Bounds on ground-state correlations in the attractive Hubbard model on the triangular lattice at n = 1

Spin-½ electrons move on an infinite two-dimensional lattice. The bond vectors, in the lattice basis, are (1,0), (0,1), (1,1). Each site has six bonds.

  H = −Σ_bonds t T_ij + Σ_sites U d_i,

with T_ij = Σ_σ (c†_iσ c_jσ + h.c.), n_i = n_i↑ + n_i↓ and d_i = n_i↑ n_i↓. Here t = 1 and U = −8. There is n = 1 electron per site, and e is the ground-state energy per site. What can be proved about ⟨d(00)⟩ and ⟨S(00)·S(01)⟩, with S_i the spin at i, and about other local means, in any ground state averaged over the translations and point symmetries of H? Sites are named by position, so 10 is the site at (1,0).

Bounds and proved ranges are rounded outwards (lower ends down, upper ends up), and a tiny safety margin can shift even round values. Percentages and ratios come from the printed numbers.

Averaging also over spin rotations changes none of the means bounded here. The state's expectation values (moments) have the given density, and obey four more kinds of constraint. Minimizing and maximizing a mean over all symmetric moments that do so is a semidefinite program, whose dual certifies the range.

Positivity: ⟨O†O⟩ ≥ 0 for every O on one bond, and for all linear combinations of the following. Operators are taken from windows: those of radius 0 to 3, counted in bonds, around the site 00 hold 1, 7, 19 and 37 sites. The largest supplies c_i; b_i. That of radius 1 supplies S_i; {n_i, n_i²}; c_i c_i; c†_i c_j; c_i c_j; ñ_i c_j; S_i c_j; c†_i c_j c_j; S_i S_j; S_i c_l. Here a pair i, j is a bond; l is two bonds from i; ñ_i = n_i − 1; b_iσ = (2n_i,−σ − 1)c_iσ. Adjoints and all spin components are included. Positivity is also imposed for all O on the sites 00 01 10 11. These involve 706 moments and give e ≥ −4.861.

Energy: a ground state lies below every trial state. Uncorrelated sites, filled at random so as to minimize just the on-site terms, have energy −4. A BCS state (on-site pair amplitudes up to 0.43) gives e ≤ −4.668. Separate strips holding 5/6 of the bonds, in matrix-product states of bond dimension 120, give e ≤ −4.616. So the moments' energy is held below −4.668.

Stationarity: ⟨[H, O]⟩ = 0 for every number-conserving O. A search among O of low degree gave seven independent equations with no new moments, raising the bound to −4.857. An example follows. We write P_ij = c†_i↑ c†_i↓ c_j↓ c_j↑ + h.c., X_ij = Σ_σ (c†_iσ c_jσ + h.c.) n_i,−σ, Y_ij = Σ_σ (c†_iσ c_jσ + h.c.)(n_i,−σ − n_j,−σ)², S_ij = ½ c†_i σ c_j + h.c. (σ being the Pauli matrices) and R_kij = c†_k↑ c†_k↓ (c_i↓ c_j↑ + c_j↓ c_i↑) + h.c.
O = Σ_σ n_i,−σ c†_iσ c_jσ − h.c., with i = 21, j = 11, gives after merging equivalent terms
  4⟨d(11)⟩ − ⟨n(11) n(21)⟩ + 4⟨S(11)·S(21)⟩ + 2⟨P(11,21)⟩ + 2⟨X(11,21)⟩ − 4⟨Y(11,21)⟩ + 2⟨X(12,21)⟩ + ⟨X(01,21)⟩ − ⟨n(11) T(21,22)⟩ + 4⟨S(11)·S(21,22)⟩ + 2⟨R(11,21,22)⟩ − ⟨n(21) T(11,20)⟩ + 4⟨S(21)·S(11,20)⟩ + 2⟨R(21,11,20)⟩ − 0.5⟨n(21) T(11,31)⟩ + 2⟨S(21)·S(11,31)⟩ + ⟨R(21,11,31)⟩ = 0.
Without stationarity, the moments found at the lowest and highest ⟨d(00)⟩ make it −0.94 and 1.34.

Stability: the state is a ground state of H − μN for some chemical potential μ, so ⟨O†[H − μN, O]⟩ ≥ 0. This is imposed for linear combinations of one-site operators from the window of radius 1. Since μ is unknown, they have to conserve N. For Hermitian O it is the sum rule ⟨[O, [H, O]]⟩ ≥ 0:
  O = d(00) gives 6⟨X(00,01)⟩ ≥ 0;
  O = n(00) gives 6⟨T(00,01)⟩ ≥ 0.

The table has the proved ranges as constraints are added, and then as some are weakened again.
constraints | ⟨d(00)⟩ | ⟨S(00)·S(01)⟩ | seconds
single bonds and energy | 0.068 to 0.499 | −0.6476 to 0.0419 | <0.1
positivity and energy | 0.345 to 0.477 | −0.0428 to 0.0022 | 13
+ stationarity | 0.358 to 0.452 | −0.0392 to −0.0006 | 13
+ stability | 0.358 to 0.452 | −0.0392 to −0.0006 | 13
no energy ceiling | 0.000 to 0.501 | −0.1880 to 0.2500 | 11
no energy ceiling and no stability | 0.000 to 0.501 | −0.2050 to 0.2500 | 9
For ⟨d(00)⟩, stationarity narrows the range by 29%. With no ceiling it is 5.3 times as wide. For ⟨S(00)·S(01)⟩, stationarity narrows the range by 14%. With no ceiling it is 11 times as wide.

With all constraints, the proved ranges are these, beside uncertified values.
mean | bonds apart | proved range | best trial state
⟨d(00)⟩ | 0 | 0.358 to 0.452 | 0.432
⟨T(00,01)⟩ | 1 | 0.351 to 0.602 | 0.403
⟨T(01,10)⟩ | 2 | −0.291 to 0.154 | −0.051
⟨T(00,20)⟩ | 2 | −0.339 to 0.208 | −0.050
⟨S(00)·S(01)⟩ | 1 | −0.0392 to −0.0006 | −0.0158
⟨S(01)·S(10)⟩ | 2 | −0.043 to 0.029 | −0.001
⟨S(00)·S(20)⟩ | 2 | −0.071 to 0.036 | −0.0003
⟨n(00) n(01)⟩ | 1 | 0.685 to 1.407 | 0.980
⟨n(00) n(20)⟩ | 2 | 0.188 to 1.836 | 1.000
⟨n(01) n(10)⟩ | 2 | 0.587 to 1.814 | 1.000
⟨P(00,01)⟩ | 1 | −0.160 to 0.500 | 0.385

The sign of the spin correlation is antiferromagnetic for ⟨S(00)·S(01)⟩, and left open for ⟨S(01)·S(10)⟩ and ⟨S(00)·S(20)⟩. The energy itself is known to 28% of the 0.668 gained over the uncorrelated sites: −4.857 ≤ e ≤ −4.668.